Which excitation classes a density-matrix bound needs: H₂CBH, (4e, 5o)

The model geometry is planar C2v, with these bond lengths in Å: B–C 1.39; B–H1 1.19; C–H2, C–H3 1.09. Angles: C–B–H1 180°, H2–C–B 122°. H is the Coulomb Hamiltonian of 4 electrons in the 5 natural orbitals of a ¹A₁ CASSCF/def2-SVP solution, with 5 inner orbitals (4 a₁, 1 b₂) kept full. This finite model is defined by its integrals in double precision, and its lower bounds say nothing about the continuum.

Orbitals (C2v labels; main atomic weights; outer means beyond the valence shells):
1 (a₁): σ(B–H1); H1 1s 48%, B 2p 28%
2 (b₁): π(B–C); C 2p 56%, B 2p 44%
3 (b₁): π*(B–C); B 2p 56%, C 2p 44%
4 (a₁): σ*(B–H1); H1 1s 50%, B 2s 32%
5 (b₂): partly outer

The determinant Φ with occupations |22000⟩ lies at −64.1740 hartree. E is H's lowest singlet eigenvalue, in millihartree (mEh) from there, and −E will be called the correlation energy. If operators are sorted by whether each index is filled or empty in Φ, which classes tighten the lower bound?

Energy bounds are rounded outwards (lower ones down, upper ones up). The gaps and percentages that follow come from the printed numbers.

⟨H⟩ is linear in the one- and two-electron density matrices (the moments), so its minimum under conditions that every state obeys is a lower bound, here certified in interval arithmetic. The minimizing moments are called the optimum. With annihilators a, occupations n = a†a and their total N, ⟨B†B⟩ ≥ 0 for any linear combination B of monomials aa (D), a†a† (Q) or a†a (G). For aaa (T1) or a†aa (T2), the three-electron terms cancel in ⟨B†B + BB†⟩ ≥ 0. The moments are spin-invariant, and obey the sum rules ⟨X(N − 4)⟩ = ⟨XS_z⟩ = 0 for X = 1 or a†a.

Full CI (18 ¹A₁ functions) gives a state Ψ with the leading weights |22000⟩ 0.9506, |20200⟩ 0.0358, |02020⟩ 0.0074, |02002⟩ 0.0039, |11110⟩ 0.0017, |00220⟩ 0.0003 and occupations 1.974, 1.926, 0.075, 0.017, 0.008. Ψ proves E ≤ −44.9384 and is numerically exact, so a lower bound's gap to that is its own slack. DQG gives E ≥ −46.719 in 0.02 s, a gap of 1.7806 mEh, or 4.0% of the correlation energy.

Write o for an annihilator on the filled orbitals 1 and 2, and v for one on the empty 3, 4 and 5. The column Φ has ⟨B†B⟩, or ⟨B†B + BB†⟩, in Φ for a monomial B on distinct spin orbitals. Moments are uncertified. Barring one class of monomials from the B of DQG gives:
class | monomials | Φ | E ≥ without it | factor on the gap
oo (D) | C(4,2) = 6 | 1 | −49.19 | ×2.39
ov (D) | 4×6 = 24 | 0 | −47.75 | ×1.58
vv (D) | C(6,2) = 15 | 0 | −49.67 | ×2.66
o†o† (Q) | C(4,2) = 6 | 0 | −47.75 | ×1.58
o†v† (Q) | 4×6 = 24 | 0 | −46.831 | ×1.06
v†v† (Q) | C(6,2) = 15 | 1 | −47.75 | ×1.58
o†o (G) | 4×4 = 16 | 0 | −48.68 | ×2.10
o†v (G) | 4×6 = 24 | 0 | −51.67 | ×3.78
v†o (G) | 6×4 = 24 | 1 | −51.42 | ×3.64
v†v (G) | 6×6 = 36 | 0 | −48.68 | ×2.10

Without vv, the optimum violates D, for example on orbitals 2 [π(B–C)], 3 [π*(B–C)] and 4 [σ*(B–H1)]. Take B₁ = a₂↓a₂↑, B₂ = a₃↓a₃↑ and B₃ = a₄↓a₄↑.
rounded mean of | Ψ | optimum
B₁†B₁ = n₂↑n₂↓ | 0.962 | 0.959
B₂†B₂ = n₃↑n₃↓ | 0.036 | 0.037
B₃†B₃ = n₄↑n₄↓ | 0.008 | 0.007
B₁†B₂ = a†₂↑a†₂↓a₃↓a₃↑ | −0.187 | −0.192
B₁†B₃ = a†₂↑a†₂↓a₄↓a₄↑ | −0.004 | −0.035
B₂†B₃ = a†₃↑a†₃↓a₄↓a₄↑ | 0.002 | −0.011
For B = B₁ + 4B₂ + 3B₃, the last column gives ⟨B†B⟩ = 0.959 + 16×0.037 + 9×0.007 − 8×0.192 − 6×0.035 − 24×0.011 = −0.396, against 0.138 in Ψ.

Without o†o†, the optimum violates Q, for example on orbitals 1 [σ(B–H1)], 2 [π(B–C)] and 3 [π*(B–C)]. Take B₁ = a†₃↑a†₃↓, B₂ = a†₂↑a†₂↓ and B₃ = a†₁↑a†₁↓.
rounded mean of | Ψ | optimum
B₁†B₁ = (1−n₃↑)(1−n₃↓) = 1 − n₃↑ − n₃↓ + n₃↑n₃↓ | 0.962 | 0.961
B₂†B₂ = (1−n₂↑)(1−n₂↓) = 1 − n₂↑ − n₂↓ + n₂↑n₂↓ | 0.036 | 0.038
B₃†B₃ = (1−n₁↑)(1−n₁↓) = 1 − n₁↑ − n₁↓ + n₁↑n₁↓ | 0.012 | 0.012
B₁†B₂ = a₃↓a₃↑a†₂↑a†₂↓ = a†₂↑a†₂↓a₃↓a₃↑ | −0.187 | −0.189
B₁†B₃ = a₃↓a₃↑a†₁↑a†₁↓ = a†₁↑a†₁↓a₃↓a₃↑ | −0.015 | −0.043
B₂†B₃ = a₂↓a₂↑a†₁↑a†₁↓ = a†₁↑a†₁↓a₂↓a₂↑ | 0.003 | −0.003
For B = B₁ + 4B₂ + 3B₃, the last column gives ⟨B†B⟩ = 0.961 + 16×0.038 + 9×0.012 − 8×0.189 − 6×0.043 − 24×0.003 = −0.165, against 0.132 in Ψ.

Without o†v, the optimum violates G, for example on orbitals 1 [σ(B–H1)], 2 [π(B–C)], 3 [π*(B–C)] and 4 [σ*(B–H1)]. Take B₁ = a†₃↓a₂↓, B₂ = a†₂↑a₃↑ and B₃ = a†₁↑a₄↑.
rounded mean of | Ψ | optimum
B₁†B₁ = n₂↓(1−n₃↓) = n₂↓ − n₂↓n₃↓ | 0.962 | 0.963
B₂†B₂ = (1−n₂↑)n₃↑ = n₃↑ − n₂↑n₃↑ | 0.037 | 0.037
B₃†B₃ = (1−n₁↑)n₄↑ = n₄↑ − n₁↑n₄↑ | 0.008 | 0.012
B₁†B₂ = a†₂↓a₃↓a†₂↑a₃↑ = a†₂↑a†₂↓a₃↓a₃↑ | −0.187 | −0.189
B₁†B₃ = a†₂↓a₃↓a†₁↑a₄↑ = −a†₁↑a†₂↓a₄↑a₃↓ | 0.017 | 0.099
B₂†B₃ = a†₃↑a₂↑a†₁↑a₄↑ = −a†₁↑a†₃↑a₄↑a₂↑ | −0.005 | 0.000
For B = B₁ + 3B₂ − 3B₃, the last column gives ⟨B†B⟩ = 0.963 + 9×0.037 + 9×0.012 − 6×0.189 − 6×0.099 − 18×0.000 = −0.324, against 0.233 in Ψ.

Now add one three-index class to DQG. An eigenvalue is the least value of a condition's mean square over B with coefficients of norm 1, here at the DQG optimum (– if above −10⁻⁵).
class | monomials | Φ | eigenvalue | E ≥ | gap closed
ooo (T1) | C(4,3) = 4 | 1 | – | −46.719 | 0%
oov (T1) | C(4,2)×6 = 36 | 0 | −0.0022 | −45.830 | 50%
ovv (T1) | 4×C(6,2) = 60 | 0 | −0.0015 | −46.132 | 33%
vvv (T1) | C(6,3) = 20 | 1 | – | −46.719 | 0%
o†oo (T2) | 4×C(4,2) = 24 | 0 | −0.00006 | −46.705 | 0.8%
o†ov (T2) | 4×4×6 = 96 | 0 | −0.0024 | −45.435 | 72%
o†vv (T2) | 4×C(6,2) = 60 | 1 | – | −46.719 | 0%
v†oo (T2) | 6×C(4,2) = 36 | 1 | – | −46.719 | 0%
v†ov (T2) | 6×4×6 = 144 | 0 | −0.0021 | −45.696 | 57%
v†vv (T2) | 6×C(6,2) = 90 | 0 | −0.00012 | −46.700 | 1.1%

Within o†ov, the DQG optimum violates T2, for example on orbitals 1 [σ(B–H1)], 2 [π(B–C)], 3 [π*(B–C)] and 4 [σ*(B–H1)]. Take B₁ = a†₁↓a₄↓a₂↑ and B₂ = a†₁↓a₃↓a₁↑ (braces are anticommutators).
rounded mean of | Ψ | DQG
{B₁†, B₁} = (1−n₁↓)n₂↑n₄↓ + n₁↓(1−n₂↑)(1−n₄↓) = n₁↓ − n₁↓n₂↑ − n₁↓n₄↓ + n₂↑n₄↓ | 0.0432 | 0.0429
{B₂†, B₂} = n₁↑(1−n₁↓)n₃↓ + (1−n₁↑)n₁↓(1−n₃↓) | 0.0011 | 0.0000
{B₁†, B₂} = [(1−n₁↓) + n₁↓]a†₂↑a†₄↓a₃↓a₁↑ = a†₂↑a†₄↓a₃↓a₁↑ | 0.0063 | 0.0078
In the last column B₂ has a mean square of about zero, which by Cauchy–Schwarz leaves no room for such a cross term. For B = B₁ − 4B₂, ⟨B†B + BB†⟩ = 0.0429 + 16×0.0000 − 8×0.0078 = −0.0195, against 0.0104 in Ψ. Alone, this 2×2 block gives E ≥ −46.289, closing 24% of the gap.

Two classes in the same B also bring their cross terms. The best six of the 21 pairs within T1 or T2:
pair | their separate shares | E ≥ | gap closed
o†ov with v†ov | 72% and 57% | −45.146 | 88%
o†vv with v†ov | 0% and 57% | −45.165 | 87%
oov with vvv | 50% and 0% | −45.199 | 85%
o†ov with v†vv | 72% and 1.1% | −45.231 | 84%
o†ov with v†oo | 72% and 0% | −45.254 | 82%
o†oo with v†ov | 0.8% and 57% | −45.391 | 75%

Across o†ov and v†ov, the DQG optimum violates T2, for example on orbitals 1 [σ(B–H1)], 3 [π*(B–C)] and 4 [σ*(B–H1)]. Take B₁ = a†₃↑a₄↑a₁↑ and B₂ = a†₁↓a₃↓a₁↑.
rounded mean of | Ψ | DQG
{B₁†, B₁} = n₁↑(1−n₃↑)n₄↑ + (1−n₁↑)n₃↑(1−n₄↑) = n₃↑ − n₁↑n₃↑ + n₁↑n₄↑ − n₃↑n₄↑ | 0.00144 | 0.00012
{B₂†, B₂} = n₁↑(1−n₁↓)n₃↓ + (1−n₁↑)n₁↓(1−n₃↓) | 0.00111 | 0.00001
{B₁†, B₂} = −[n₁↑ + (1−n₁↑)]a†₁↓a†₄↑a₃↓a₃↑ = −a†₁↓a†₄↑a₃↓a₃↑ | 0.00000 | 0.00015
In the last column the cross term's size exceeds the Cauchy–Schwarz limit √(0.00012×0.00001) = 0.00003. For B = B₁ − B₂, ⟨B†B + BB†⟩ = 0.00012 + 0.00001 − 2×0.00015 = −0.00017, against 0.00255 in Ψ. Alone, this 2×2 block gives E ≥ −46.714, closing 0.3% of the gap.

Across o†vv and v†ov, the DQG optimum violates T2, for example on orbitals 1 [σ(B–H1)], 3 [π*(B–C)] and 4 [σ*(B–H1)]. Take B₁ = a†₁↑a₄↑a₃↑ and B₂ = a†₃↓a₄↑a₁↓.
rounded mean of | Ψ | DQG
{B₁†, B₁} = (1−n₁↑)n₃↑n₄↑ + n₁↑(1−n₃↑)(1−n₄↑) = n₁↑ − n₁↑n₃↑ − n₁↑n₄↑ + n₃↑n₄↑ | 0.9509 | 0.9529
{B₂†, B₂} = n₁↓(1−n₃↓)n₄↑ + (1−n₁↓)n₃↓(1−n₄↑) | 0.0005 | −0.0001
{B₁†, B₂} = [n₄↑ + (1−n₄↑)]a†₃↑a†₃↓a₁↓a₁↑ = a†₃↑a†₃↓a₁↓a₁↑ | −0.0149 | −0.0253
The last column's −0.0001 for B₂ is already impossible, and the cross term makes it worse. For B = B₁ + 23B₂, ⟨B†B + BB†⟩ = 0.9529 − 529×0.0001 − 46×0.0253 = −0.2638, against 0.5300 in Ψ. Alone, this 2×2 block gives E ≥ −46.682, closing 2.1% of the gap.

From the best pair, classes are added according to the eigenvalue that they expose at the last optimum.
added | eigenvalue | spin-adapted operators | E ≥ | gap over −E | DQG gap closed | seconds
o†ov, v†ov | −0.0024 | 90 | −45.146 | 0.46% | 88% | 0.05
o†vv | −0.00028 | 114 | −45.0017 | 0.14% | 96% | 0.05
o†oo | −0.00009 | 124 | −44.9443 | 0.013% | 99.7% | 0.06
v†oo, v†vv, ooo, oov, ovv, vvv | not calculated | 225 | −44.9389 | 0.0011% | 99.97% | 0.09

With 40% of the operators, o†ov and v†ov bring 88% of what all of T1 and T2 bring.